Weighted Anderson clusters for a spin-(½, ½, 1) Heisenberg strip with three sites, one square and three pentagons per cell

Each cell n ∈ ℤ has spins aₙ, bₙ and cₙ of lengths ½, ½ and 1 (ħ = 1), and

H = Σₙ [aₙ·bₙ + bₙ·aₙ₊₁ + 2 (aₙ·cₙ + cₙ·aₙ₊₂) + cₙ·cₙ₊₁].

Bound the ground-state energy per cell, e, by sharing each coupling among its copies in a finite cluster, equally and then optimally.

Gaps come from the printed, rounded bounds.

If the translates of K add up to H, then e is at least K's lowest level. All bounds are verified and rounded outwards. On the consecutive sites c₁, a₂, b₂, c₂, a₃ (written c₁…a₃), equal shares give

K = a₂·b₂ + b₂·a₃ + 2 (a₂·c₂ + c₁·a₃) + c₁·c₂.

The sectors of K begin at −5.4722 for total spin ½ (6 multiplets), −4.055 for 3/2 (7), −0.686 for 5/2 (4) and 3.5 for 7/2 (1). The lowest is a root of 2λ³ + 15λ² + 20λ − 12. So e ≥ −5.473.

On c₁…c₃, equal shares give

K = (1/2) (a₂·b₂ + a₃·b₃ + c₁·c₂ + c₂·c₃) + b₂·a₃ + a₂·c₂ + a₃·c₃ + 2 c₁·a₃.

The lowest sectors of K begin at −4.378 for total spin 0 (13 multiplets), −4.551 for 1 (30), −4.66904 for 2 (29) and −3.347 for 3 (17). So e ≥ −4.670.

The lowest multiplet has ⟨a₂·b₂⟩ = 0.12 and ⟨a₃·b₃⟩ = −0.20; ⟨a₂·c₂⟩ = −0.93 and ⟨a₃·c₃⟩ = −0.56; ⟨c₁·c₂⟩ = −1.13 and ⟨c₂·c₃⟩ = −1.25. To first order, moving part of a positive coupling to a copy with a higher mean raises the level. Optimizing and rounding gives

K = 0.5 a₂·b₂ + 0.5 a₃·b₃ + b₂·a₃ + 0.65 a₂·c₂ + 1.35 a₃·c₃ + 2 c₁·a₃ + 0.55 c₁·c₂ + 0.45 c₂·c₃.

The lowest sectors of K begin at −4.386 for total spin 0, −4.5653 for 1, −4.560 for 2 and −3.343 for 3. So e ≥ −4.566. This cluster's −4.562 in the table below uses the shares before rounding.

Matrix-product states of bond dimension χ give e ≤ −3.567 (χ = 2), −3.935 (χ = 4), −3.994 (χ = 8), −4.018 (χ = 16), −4.022 (χ = 32) and −4.023 (χ = 48). For 9 of the 17 clusters tried, picked by their results, the table has the lower bound with equal shares, that level's total spin, and the bound with optimized shares. A gap is the distance to −4.023 as a fraction of |e| ≈ 4.023.

cluster | spins | states | equal shares | total spin | gap | optimized | gap | time
c₁…a₃ | 5 | 72 | −5.473 | ½ | 36% | −5.473 | 36% | 0.01 s
b₁…a₃ | 6 | 144 | −5.495 | 1 | 37% | −5.467 | 36% | 0.02 s
c₁…c₃ | 7 | 432 | −4.670 | 2 | 16% | −4.562 | 13% | 0.04 s
a₁…b₃ | 8 | 576 | −4.967 | 1 | 23% | −4.881 | 21% | 0.07 s
b₁…c₃ | 8 | 864 | −4.771 | ½ | 19% | −4.562 | 13% | 0.07 s
c₁…a₄ | 8 | 864 | −4.419 | ½ | 9.8% | −4.329 | 7.6% | 0.1 s
b₁…a₄ | 9 | 1728 | −4.485 | 1 | 11% | −4.329 | 7.6% | 0.1 s
c₁…c₄ | 10 | 5184 | −4.470 | 1 | 11% | −4.308 | 7.1% | 0.6 s
c₁…a₅ | 11 | 10368 | −4.391 | 3/2 | 9.1% | −4.281 | 6.4% | 0.9 s

So −4.281 ≤ e ≤ −4.023. The lower bound comes from the row c₁…a₅, whose shares are listed below. Optimized, c₁…a₄ already beats the −4.391 of eleven spins with equal shares. On c₁…a₄ optimizing gains 0.090. With the rest kept equal, reweighting aₙ·bₙ, bₙ·aₙ₊₁ and cₙ·cₙ₊₁ alone recovers 85% of the unrounded gain; aₙ·cₙ and cₙ·aₙ₊₂ alone, 18% (separate gains need not add up).

On c₁…a₅, the rounded shares below, listed from left to right, prove e ≥ −4.281. At the optimum, some state of the lowest level gives all copies of a term one mean. The means are uncertified.

term | copies' means at equal shares | new shares | common mean at the optimum | trial state
aₙ·bₙ | −0.15, −0.10, −0.07 | 0.2, 0.46, 0.34 | −0.105 | −0.107
bₙ·aₙ₊₁ | −0.07, −0.10, −0.15 | 0.34, 0.46, 0.2 | −0.105 | −0.107
aₙ·cₙ | −0.85, −0.59, −0.83 | 0.41, 0.99, 0.6 | −0.723 | −0.675
cₙ·aₙ₊₂ | −0.83, −0.59, −0.85 | 0.6, 0.99, 0.41 | −0.723 | −0.675
cₙ·cₙ₊₁ | −1.24, −0.99, −1.24 | 0.25, 0.5, 0.25 | −1.178 | −1.110

Periodic rings have the uncertified energies per cell −2.8665 for 3 cells (above [−4.281, −4.023]) and −4.2469 for 4 (inside).

With coupling J on aₙ·bₙ, bₙ·aₙ₊₁ and cₙ·cₙ₊₁, the cluster c₁…c₃ has these rounded best shares. The upper bounds use χ ≤ 16.

J | equal-share bound | shares of aₙ·bₙ | aₙ·cₙ | cₙ·cₙ₊₁ | e ≥ | e ≤
0.25 | −3.648 | 0.1, 0.15 | 0.2, 1.8 | 0.1, 0.15 | −3.384 | −3.132
0.5 | −3.967 | 0.2, 0.3 | 0.3, 1.7 | 0.3, 0.2 | −3.764 | −3.403
1.5 | −5.451 | 0.75, 0.75 | 0.9, 1.1 | 0.85, 0.65 | −5.421 | −4.727
2 | −6.389 | 1.01, 0.99 | 1.13, 0.87 | 1.14, 0.86 | −6.333 | −5.542